A four-state model of the quadrupole moment Θ_zz of HgCl₂, bounded by hand

HgCl₂ is linear, in the order Cl–Hg–Cl along z. It has Cl–Hg = 2.31 Å. Take the Coulomb Hamiltonian Ĥ of 10 electrons (44 more are frozen) in 6 orbitals: 6σu² 3πu⁴ 3πg⁴ of Hartree–Fock (RHF) in def2-TZVP (whose core potential replaces a further 60 electrons, not counted in the labels), and the span of their most occupied MP2 natural virtual. A is the quadrupole moment Θ_zz, ½Σq(3z² − r²) over all charges q, about the centre of nuclear charge (in ea₀²).

Keep only the RHF determinant Φ and the normalized parts 6σu² → 8σg² of ĤΦ, 3πg² → 8σg² of ĤΦ and 3πu² → 8σg² of ĤΦ. In that order, rounding defines a finite model. With rows separated by semicolons, the energy above Φ's, in 0.01 Eh, is
H = [0, 6, 2, 2; 6, 93, 2, 2; 2, 2, 85, 20; 2, 2, 20, 90],
and A = −11.126 + 0.1B, with
B = [0, 0, 0, 0; 0, 116, 0, 0; 0, 0, 77, 0; 0, 0, 0, 70].
Enclose ⟨B⟩ in the lowest eigenvector ψ of H, whose eigenvalue is E₀. Bounds are rounded outwards.

The bounds on s² and 2sΔ, and the second proof's energy U, are rounded up before they are used. Widths and the percentage come from the printed numbers.

Without its first row and column, H has Gershgorin discs that start at 93 − 2 − 2 = 89, 85 − 2 − 20 = 63 and 90 − 2 − 20 = 68. By interlacing, its second eigenvalue is at least β = 63. The discs of B give 0 ≤ B ≤ 116. A trial vector with mean energy U and variance σ² is within an angle of ψ whose sine s obeys s² ≤ σ²/(σ² + (β − U)²). If B has mean b and variance Δ² in it, splitting ψ along and across it gives b − 2sΔ − s²(b − 0) ≤ ⟨B⟩ ≤ b + 2sΔ + s²(116 − b).

Φ itself has U = b = 0, σ² = 6² + 2² + 2² = 44 and Δ² = 0. So s² ≤ 44/(44 + 63²) ≈ 0.0110, 2sΔ ≤ 0, and ⟨B⟩ lies in [0.0, 1.3].

First-order perturbation theory gives (1, −6/93, −2/85, −2/90), and 20 times that rounds to v = (20, −1, 0, 0). Then v·v = 401, Hv = (−6, 27, 38, 38) and Bv = (0, −116, 0, 0), so U = −147/401 ≈ −0.36658, σ² = 3653/401 − U² ≈ 8.9753, b = 116/401 ≈ 0.289 and Δ² = 13456/401 − b² ≈ 33.47. So s² ≤ 8.9753/(8.9753 + 63.367²) ≈ 0.00224, 2sΔ ≤ 0.548, and ⟨B⟩ lies in [−0.3, 1.1].

Correcting each entry but the first by its residual over H_ii − U gives (20, −1 − 26.6/93.4, −38/85.4, −38/90.4), and 5 times that rounds to v = (100, −6, −2, −2). Then v·v = 10044, Hv = (−44, 34, −22, −32) and Bv = (0, −696, −154, −140), so U = −4496/10044 ≈ −0.447630, σ² = 4600/10044 − U² ≈ 0.25761, b = 4764/10044 ≈ 0.474 and Δ² = 527732/10044 − b² ≈ 52.32. So s² ≤ 0.25761/(0.25761 + 63.448²) ≈ 6.40×10⁻⁵, 2sΔ ≤ 0.116, and ⟨B⟩ lies in [0.35, 0.60].

A second proof needs no gap. If H + λB − L is positive, its mean in ψ gives λ⟨B⟩ ≥ L − E₀ ≥ L − U, with U = −0.4476 from the last v. Each L is just under the lowest eigenvalue of H + λB, found numerically, at the best of 12 round λ of each sign. For λ = 0.1 and L = −0.4047 that matrix is [0.4047, 6, 2, 2; 6, 105.0047, 2, 2; 2, 2, 93.1047, 20; 2, 2, 20, 97.4047]. Eliminating from the last row up, exactly but shown rounded, leaves [0.36363, 5.95893, 1.58934; 5.95893, 104.96363, 1.58934; 1.58934, 1.58934, 88.99812], then [0.33525, 5.93055; 5.93055, 104.93525], and finally 0.33525 − 5.93055²/104.93525 ≈ 8×10⁻⁵. All pivots are positive, so ⟨B⟩ ≥ (−0.4047 + 0.4476)/0.1 = 0.429.

For λ = −0.05 and L = −0.4774 that matrix is [0.4774, 6, 2, 2; 6, 87.6774, 2, 2; 2, 2, 81.6274, 20; 2, 2, 20, 86.9774]. Eliminating from the last row up, exactly but shown rounded, leaves [0.43141, 5.95401, 1.54011; 5.95401, 87.63141, 1.54011; 1.54011, 1.54011, 77.0285], then [0.40062, 5.92322; 5.92322, 87.60062], and finally 0.40062 − 5.92322²/87.60062 ≈ 0.0001. All pivots are positive, so ⟨B⟩ ≤ (−0.4774 + 0.4476)/(−0.05) = 0.596.

The second proof's interval is 1.5 times narrower than the first proof's best. Together they put ⟨B⟩ in [0.429, 0.596], and this model's ⟨A⟩ in [−11.0831, −11.0664] ea₀². Diagonalization (uncertified) gives E₀ = −0.4502, a second eigenvalue of 67.3 against β = 63, and ⟨B⟩ = 0.509, of whose size the width is 33%. With all ¹Ag states of these orbitals, ⟨A⟩ would be −11.07; the bounds cover neither the truncation nor the rounding.